Three-index conditions on a few orbitals: the heptatrienyl radical (C₇H₉), (7e, 7o)

The model geometry is planar C2v, with these bond lengths in Å: C1–C2, C6–C7 1.34; C2–C3, C5–C6 1.41; C3–C4, C4–C5 1.38; C1–H1, C7–H9 1.08; C1–H2, C7–H8 1.08; C2–H3, C6–H7 1.08; C3–H4, C5–H6 1.08; C4–H5 1.08. Angles: C5–C4–C3 124°, C2–C3–C4 124°, C1–C2–C3 124°, H4–C3–C4 119°, H3–C2–C3 117°, H1–C1–C2 121°, H2–C1–C2 122°. Dihedrals: C5–C4–C3–C2 180°, C1–C2–C3–C4 180°, H1–C1–C2–C3 0°. H is the Coulomb Hamiltonian of 7 electrons in the 7 natural orbitals of a ²A₂ CASSCF/6-31G solution, with 22 inner orbitals (12 a₁, 10 b₂) kept full. This finite model is defined by its integrals in double precision, and its lower bounds say nothing about the continuum.

Orbitals (C2v labels; main atomic weights):
1 (b₁): π(C–C); C3/C5 2p 38%, C2/C6 2p 27%, C4 2p 23%
2 (a₂): π(C–C); C2/C6 2p 49%, C1/C7 2p 34%
3 (b₁): π(C–C); C1/C7 2p 39%, C4 2p 28%, C2/C6 2p 22%
4 (a₂): nonbonding π; C3/C5 2p 66%, C1/C7 2p 33%
5 (b₁): π*(C–C); C1/C7 2p 38%, C4 2p 27%, C2/C6 2p 23%
6 (a₂): π*(C–C); C2/C6 2p 50%, C1/C7 2p 32%
7 (b₁): π*(C–C); C3/C5 2p 39%, C2/C6 2p 27%, C4 2p 23%

The determinant Φ with occupations |2221000⟩ and unpaired spins up lies at −270.1264 hartree. E is H's lowest doublet eigenvalue, in millihartree (mEh) from there, and −E will be called the correlation energy. On which orbitals must T1 and T2′ be imposed to mend the DQG lower bound?

Energy bounds are rounded outwards (lower ones down, upper ones up). The gaps and percentages that follow come from the printed numbers.

⟨H⟩ is linear in the one- and two-electron density matrices (the moments), so its minimum under conditions that every state obeys is a lower bound, here certified in interval arithmetic. The minimizing moments are called the optimum. With annihilators a, occupations n = a†a and their total N, ⟨B†B⟩ ≥ 0 for any linear combination B of monomials aa (D), a†a† (Q) or a†a (G). For aaa (T1) or a†aa (T2), the three-electron terms cancel in ⟨B†B + BB†⟩ ≥ 0. T2′ is ⟨B†B + CC†⟩ ≥ 0, where C is of type a†aa and B adds single annihilators to it. With S_z = S = 1/2, the sum rules are ⟨X(N↑ − 4)⟩ = ⟨X(N↓ − 3)⟩ = ⟨XS₊⟩ = 0 for X = 1 or a†a.

Full CI (392 ²A₂ functions) gives a state Ψ with the leading weights |2221000⟩ 0.804, |2211100⟩ 0.054, |2121010⟩ 0.018, |2201200⟩ 0.016, |2111110⟩ 0.016, |1221001⟩ 0.015 and occupations 1.936, 1.913, 1.844, 1.002, 0.159, 0.085, 0.061. Ψ proves E ≤ −107.7053 and is numerically exact, so a lower bound's gap to that is its own slack. DQG gives E ≥ −115.31 in 0.9 s, a gap of 7.6047 mEh, or 7.1% of the correlation energy.

Restricted to k orbitals, T1 and T2′ are matrices with one row for each operator, or C(2k,3) + 2k C(2k,2) + 2k rows. The DQG optimum, with (uncertified) occupations 1.932, 1.909, 1.834, 1.002, 0.167, 0.090, 0.066, violates them by over 10⁻⁵ on 0 of the 21 pairs, 2 of the 35 triples and 28 of the 35 quadruples of orbitals. An eigenvalue is the least value of a condition's mean square over B with coefficients of norm 1. Each line below adds the conditions on one of the most violated sets to DQG, or on all sets of a size at once, as separate matrices.
orbitals | rows | lowest eigenvalue | E ≥ | DQG gap closed
{3,4,5} | 116 | −0.0038 | −115.30 | 0.1%
{2,4,6} | 116 | −0.0029 | −115.31 | 0%
{2,3,4,5} | 288 | −0.0081 | −115.25 | 0.8%
{3,4,5,6} | 288 | −0.0072 | −115.25 | 0.8%
{1,3,5,7} | 288 | −0.0069 | −115.06 | 3.3%
{1,2,4,6} | 288 | −0.0053 | −115.29 | 0.3%
all pairs | 672 | – | −115.31 | 0%
all triples | 4060 | – | −115.30 | 0.1%

Now grow the best of those quadruples, 1, 3 [π(C–C)] and 5, 7 [π*(C–C)], by adding each time the orbital that exposes the lowest eigenvalue. With 288 rows on {1,3,5,7} (1.3 s), E ≥ −115.06: 3.3% of the DQG gap is closed.

Adding orbital 2, 4 or 6 would expose an eigenvalue of −0.0036, −0.0068 or −0.0032, so 4 [nonbonding π] is next. The previous optimum violates T1 on the enlarged set. Take B₁ = a₇↓a₄↓a₃↓, B₂ = a₅↓a₄↓a₃↓, B₃ = a₅↓a₄↓a₁↓ and B₄ = a₇↓a₄↓a₁↓ (braces are anticommutators).
rounded mean of | Ψ | optimum
{B₁†, B₁} = n₃↓n₄↓n₇↓ + (1−n₃↓)(1−n₄↓)(1−n₇↓) = 1 − n₃↓ − n₄↓ − n₇↓ + n₃↓n₄↓ + n₃↓n₇↓ + n₄↓n₇↓ | 0.0434 | 0.0390
{B₂†, B₂} = n₃↓n₄↓n₅↓ + (1−n₃↓)(1−n₄↓)(1−n₅↓) | 0.0167 | 0.0183
{B₃†, B₃} = n₁↓n₄↓n₅↓ + (1−n₁↓)(1−n₄↓)(1−n₅↓) | 0.0166 | 0.0177
{B₄†, B₄} = n₁↓n₄↓n₇↓ + (1−n₁↓)(1−n₄↓)(1−n₇↓) | 0.0136 | 0.0064
{B₁†, B₂} = [n₃↓n₄↓ − (1−n₃↓)(1−n₄↓)]a†₇↓a₅↓ = −(1 − n₃↓ − n₄↓)a†₇↓a₅↓ | 0.0016 | 0.0026
{B₁†, B₃} = [n₄↓ + (1−n₄↓)]a†₃↓a†₇↓a₅↓a₁↓ = a†₃↓a†₇↓a₅↓a₁↓ | 0.0156 | 0.0172
{B₁†, B₄} = [n₄↓n₇↓ − (1−n₄↓)(1−n₇↓)]a†₃↓a₁↓ = −(1 − n₄↓ − n₇↓)a†₃↓a₁↓ | −0.0055 | −0.0038
{B₂†, B₃} = [n₄↓n₅↓ − (1−n₄↓)(1−n₅↓)]a†₃↓a₁↓ = −(1 − n₄↓ − n₅↓)a†₃↓a₁↓ | −0.0030 | −0.0032
{B₂†, B₄} = [n₄↓ + (1−n₄↓)]a†₃↓a†₅↓a₇↓a₁↓ = a†₃↓a†₅↓a₇↓a₁↓ | 0.0064 | 0.0065
{B₃†, B₄} = [n₁↓n₄↓ − (1−n₁↓)(1−n₄↓)]a†₅↓a₇↓ = −(1 − n₁↓ − n₄↓)a†₅↓a₇↓ | 0.0026 | 0.0049
For B = B₁ − B₂ − 2B₃ + 3B₄, the last column gives ⟨B†B + BB†⟩ = 0.0390 + 0.0183 + 4×0.0177 + 9×0.0064 − 2×0.0026 − 4×0.0172 − 6×0.0038 − 4×0.0032 − 6×0.0065 − 12×0.0049 = −0.0217, against 0.0687 in Ψ. With 580 rows on {1,3,4,5,7} (1.8 s), E ≥ −114.86: 5.9% of the DQG gap is closed.

Adding orbital 2 or 6 would expose an eigenvalue of −0.014 or −0.014, so 6 [π*(C–C)] is next. The previous optimum violates T1 on the enlarged set. Take B₁ = a₆↑a₅↑a₄↑, B₂ = a₇↑a₅↑a₃↑ and B₃ = a₇↑a₅↑a₁↑.
rounded mean of | Ψ | optimum
{B₁†, B₁} = n₄↑n₅↑n₆↑ + (1−n₄↑)(1−n₅↑)(1−n₆↑) = 1 − n₄↑ − n₅↑ − n₆↑ + n₄↑n₅↑ + n₄↑n₆↑ + n₅↑n₆↑ | 0.0148 | 0.0132
{B₂†, B₂} = n₃↑n₅↑n₇↑ + (1−n₃↑)(1−n₅↑)(1−n₇↑) | 0.0133 | 0.0082
{B₃†, B₃} = n₁↑n₅↑n₇↑ + (1−n₁↑)(1−n₅↑)(1−n₇↑) | 0.0066 | 0.0042
{B₁†, B₂} = [n₅↑ + (1−n₅↑)]a†₄↑a†₆↑a₇↑a₃↑ = a†₄↑a†₆↑a₇↑a₃↑ | −0.0066 | −0.0107
{B₁†, B₃} = [n₅↑ + (1−n₅↑)]a†₄↑a†₆↑a₇↑a₁↑ = a†₄↑a†₆↑a₇↑a₁↑ | −0.0007 | −0.0030
{B₂†, B₃} = [n₅↑n₇↑ − (1−n₅↑)(1−n₇↑)]a†₃↑a₁↑ = −(1 − n₅↑ − n₇↑)a†₃↑a₁↑ | −0.0052 | −0.0044
For B = B₁ + B₂ + B₃, the last column gives ⟨B†B + BB†⟩ = 0.0132 + 0.0082 + 0.0042 − 2×0.0107 − 2×0.0030 − 2×0.0044 = −0.0106, against 0.0097 in Ψ. With 1,024 rows on {1,3,4,5,6,7} (4.4 s), E ≥ −112.90: 32% of the DQG gap is closed.

Orbital 2 [π(C–C)] comes last. The previous optimum violates T1 on the enlarged set. Take B₁ = a₄↓a₃↓a₂↓, B₂ = a₆↓a₃↓a₂↓ and B₃ = a₅↓a₃↓a₁↓.
rounded mean of | Ψ | optimum
{B₁†, B₁} = n₂↓n₃↓n₄↓ + (1−n₂↓)(1−n₃↓)(1−n₄↓) = 1 − n₂↓ − n₃↓ − n₄↓ + n₂↓n₃↓ + n₂↓n₄↓ + n₃↓n₄↓ | 0.0153 | 0.0144
{B₂†, B₂} = n₂↓n₃↓n₆↓ + (1−n₂↓)(1−n₃↓)(1−n₆↓) | 0.0082 | 0.0100
{B₃†, B₃} = n₁↓n₃↓n₅↓ + (1−n₁↓)(1−n₃↓)(1−n₅↓) | 0.0138 | 0.0088
{B₁†, B₂} = [n₂↓n₃↓ − (1−n₂↓)(1−n₃↓)]a†₄↓a₆↓ = −(1 − n₂↓ − n₃↓)a†₄↓a₆↓ | −0.0010 | −0.0005
{B₁†, B₃} = [n₃↓ + (1−n₃↓)]a†₂↓a†₄↓a₅↓a₁↓ = a†₂↓a†₄↓a₅↓a₁↓ | 0.0069 | 0.0084
{B₂†, B₃} = [n₃↓ + (1−n₃↓)]a†₂↓a†₆↓a₅↓a₁↓ = a†₂↓a†₆↓a₅↓a₁↓ | 0.0073 | 0.0076
For B = B₁ + B₂ − 2B₃, the last column gives ⟨B†B + BB†⟩ = 0.0144 + 0.0100 + 4×0.0088 − 2×0.0005 − 4×0.0084 − 4×0.0076 = −0.0054, against 0.0199 in Ψ.
The previous optimum violates T2′ on the enlarged set. Take B₁ = a†₆↑a₅↓a₁↓, B₂ = a†₁↑a₃↓a₂↓, B₃ = a†₄↑a₃↓a₁↓ and B₄ = a†₂↑a₃↓a₁↓, with {B₁†, B₂} = 0.
rounded mean of | Ψ | optimum
{B₁†, B₁} = n₁↓n₅↓(1−n₆↑) + (1−n₁↓)(1−n₅↓)n₆↑ = n₆↑ + n₁↓n₅↓ − n₁↓n₆↑ − n₅↓n₆↑ | 0.0423 | 0.0415
{B₂†, B₂} = (1−n₁↑)n₂↓n₃↓ + n₁↑(1−n₂↓)(1−n₃↓) | 0.0132 | 0.0165
{B₃†, B₃} = n₁↓n₃↓(1−n₄↑) + (1−n₁↓)(1−n₃↓)n₄↑ | 0.0190 | 0.0163
{B₄†, B₄} = n₁↓(1−n₂↑)n₃↓ + (1−n₁↓)n₂↑(1−n₃↓) | 0.0170 | 0.0109
{B₁†, B₃} = [n₁↓ + (1−n₁↓)]a†₄↑a†₅↓a₆↑a₃↓ = a†₄↑a†₅↓a₆↑a₃↓ | −0.0084 | −0.0083
{B₁†, B₄} = [n₁↓ + (1−n₁↓)]a†₂↑a†₅↓a₆↑a₃↓ = a†₂↑a†₅↓a₆↑a₃↓ | 0.0093 | 0.0102
{B₂†, B₃} = [n₃↓ + (1−n₃↓)]a†₂↓a†₄↑a₁↓a₁↑ = a†₂↓a†₄↑a₁↓a₁↑ | 0.0001 | 0.0027
{B₂†, B₄} = −[n₃↓ + (1−n₃↓)]a†₂↑a†₂↓a₁↓a₁↑ = −a†₂↑a†₂↓a₁↓a₁↑ | −0.0055 | −0.0081
{B₃†, B₄} = −[n₁↓n₃↓ − (1−n₁↓)(1−n₃↓)]a†₂↑a₄↑ = (1 − n₁↓ − n₃↓)a†₂↑a₄↑ | 0.0045 | 0.0075
For B = B₁ − 2B₂ + 2B₃ − 3B₄, the last column gives ⟨B†B + BB†⟩ = 0.0415 + 4×0.0165 + 4×0.0163 + 9×0.0109 − 4×0.0083 − 6×0.0102 − 8×0.0027 − 12×0.0081 − 12×0.0075 = −0.0324, against 0.1139 in Ψ. With 1,652 rows on {1,2,3,4,5,6,7} (13 s), E ≥ −107.8784: 98% of the DQG gap is closed, and 0.1731 mEh (0.16% of the correlation energy) is left.